Bounds on ground-state correlations in the extended Hubbard model of poly(1,3-cyclobutadienylene ethynylene)

An infinite chain of C6H2 units is modelled by one π orbital on each of the sites A, B, C, D, E, F (carbon). Each cell's bonds, with the far end's cell offset in brackets, are of three types:
  α: E–F, with t = 3
  β: A–B, A–D, B–C, C–D, with t = 2.4
  γ: C–E, F–A(1), with t = 2.2
Coordination numbers are 3 for A and C, and 2 for B, D, E and F.

  H = Σ_bonds [−t T_ij + V q_i q_j] + Σ_sites (U/2) q_i²,

with T_ij = Σ_σ (c†_iσ c_jσ + h.c.) and q_i = n_i − 1. Here V = 2 and U = 8. Energies are in eV. There is n = 1 electron per site, and e is the ground-state energy per site. What can be proved about ⟨q(A0)²⟩ and ⟨q(A0) q(B0)⟩ and about other local means, in any ground state averaged over the translations and point symmetries of H? Sites are named by position, so B1 is site B of cell 1.

Bounds and proved ranges are rounded outwards (lower ends down, upper ends up). Percentages and ratios come from the printed numbers.

Averaging also over spin rotations and the particle–hole symmetry changes none of the means bounded here. The state's expectation values (moments) have the given density, and obey four more kinds of constraint. Minimizing and maximizing a mean over all symmetric moments that do so is a semidefinite program, whose dual certifies the range.

Positivity: ⟨O†O⟩ ≥ 0 for every O on one bond, and for all linear combinations of the following. Operators are taken from windows: those of radius 0 to 4, counted in bonds, around the site E0 hold 1, 3, 6, 9 and 11 sites. The largest supplies c_i; b_i. That of radius 3 supplies S_i; {n_i, n_i²}; c_i c_i; c†_i c_j; c_i c_j; ñ_i c_j; S_i c_j; c†_i c_j c_j; S_i S_j; ñ_i c_l. Here a pair i, j is a bond; l is two bonds from i; ñ_i = n_i − 1; b_iσ = (2n_i,−σ − 1)c_iσ; S is the spin. Adjoints and all spin components are included. These involve 828 moments and give e ≥ −1.9733.

Energy: a ground state lies below every trial state. Uncorrelated sites, filled at random so as to minimize just the on-site terms, have energy 0. A Hartree–Fock state in a doubled cell (local spins up to 0.37, hardly any net spin) gives e ≤ −1.7343. Matrix-product states of bond dimension 16, 40 and 100 give e ≤ −1.8810, −1.8889 and −1.8896. So the moments' energy is held below −1.8896.

Stationarity: ⟨[H, O]⟩ = 0 for every number-conserving O. A search among O of low degree gave 20 independent equations with no new moments, raising the bound to −1.9677.

Stability: the state is a ground state of H − μN for some chemical potential μ, so ⟨O†[H − μN, O]⟩ ≥ 0. This is imposed for linear combinations of one-site operators from the window of radius 3. Particle–hole symmetry allows μ = 0, so they may add or remove particles. For Hermitian O it is the sum rule ⟨[O, [H, O]]⟩ ≥ 0:
  O = q(A1) gives 4.8⟨T(A1,B1)⟩ + 2.2⟨T(F0,A1)⟩ ≥ 0.

The table has the proved ranges as constraints are added, and then as some are weakened again.
constraints | ⟨q(A0)²⟩ | ⟨q(A0) q(B0)⟩ | seconds
single bonds and energy | 0.020 to 0.926 | −0.926 to 0.323 | 0.2
positivity and energy | 0.170 to 0.461 | −0.189 to −0.038 | 6
+ stationarity | 0.225 to 0.419 | −0.157 to −0.057 | 7
+ stability | 0.225 to 0.419 | −0.157 to −0.057 | 7
all four, with the mean-field ceiling −1.7343 | 0.189 to 0.536 | −0.258 to −0.021 | 7
no energy ceiling | 0.054 to 0.680 | −0.489 to 0.024 | 8
no energy ceiling and no stability | 0.000 to 1.000 | −0.757 to 1.000 | 5
For ⟨q(A0)²⟩, stationarity narrows the range by 33%. With no ceiling it is 3.2 times as wide, and there stability cuts 37% of the range. For ⟨q(A0) q(B0)⟩, stationarity narrows the range by 34%. With no ceiling it is 5.1 times as wide, and there stability cuts 71% of the range.

With all constraints, the proved ranges are these, beside uncertified values.
mean | bonds apart | proved range | best trial state | mean field
⟨q(A0)²⟩ | 0 | 0.225 to 0.419 | 0.272 | 0.329
⟨q(E0)²⟩ | 0 | 0.249 to 0.402 | 0.312 | 0.387
⟨q(B0)²⟩ | 0 | 0.164 to 0.294 | 0.201 | 0.232
⟨T(E0,F0)⟩ | 1 | 0.983 to 1.699 | 1.501 | 1.429
⟨T(C0,E0)⟩ | 1 | 0.531 to 1.228 | 0.770 | 0.875
⟨T(A0,B0)⟩ | 1 | 0.767 to 0.932 | 0.865 | 0.857
⟨S(C0)·S(E0)⟩ | 1 | −0.344 to −0.005 | −0.140 | −0.141
⟨S(E0)·S(F0)⟩ | 1 | −0.474 to −0.150 | −0.388 | −0.248
⟨S(A0)·S(B0)⟩ | 1 | −0.364 to −0.070 | −0.294 | −0.176
⟨S(A0)·S(C0)⟩ | 2 | −0.277 to 0.250 | 0.102 | 0.090
⟨q(A0) q(B0)⟩ | 1 | −0.157 to −0.057 | −0.086 | −0.092
⟨q(E0) q(F0)⟩ | 1 | −0.284 to −0.110 | −0.213 | −0.255
⟨q(C0) q(E0)⟩ | 1 | −0.194 to −0.028 | −0.080 | −0.096
⟨q(B0) q(E0)⟩ | 2 | −0.047 to 0.059 | 0.003 | −0.002
⟨q(C0) q(F0)⟩ | 2 | −0.077 to 0.075 | −0.00003 | −0.012
⟨q(A0) q(C0)⟩ | 2 | −0.107 to 0.119 | −0.001 | −0.018

The sign of the spin correlation is antiferromagnetic for ⟨S(C0)·S(E0)⟩, ⟨S(E0)·S(F0)⟩ and ⟨S(A0)·S(B0)⟩, and left open for ⟨S(A0)·S(C0)⟩. The ranges prove, for instance, ⟨T(E0,F0)⟩ > ⟨T(A0,B0)⟩. They exclude none of the mean-field values. The energy itself is known to 4.1% of the 1.8896 gained over the uncorrelated sites: −1.9677 ≤ e ≤ −1.8896 eV.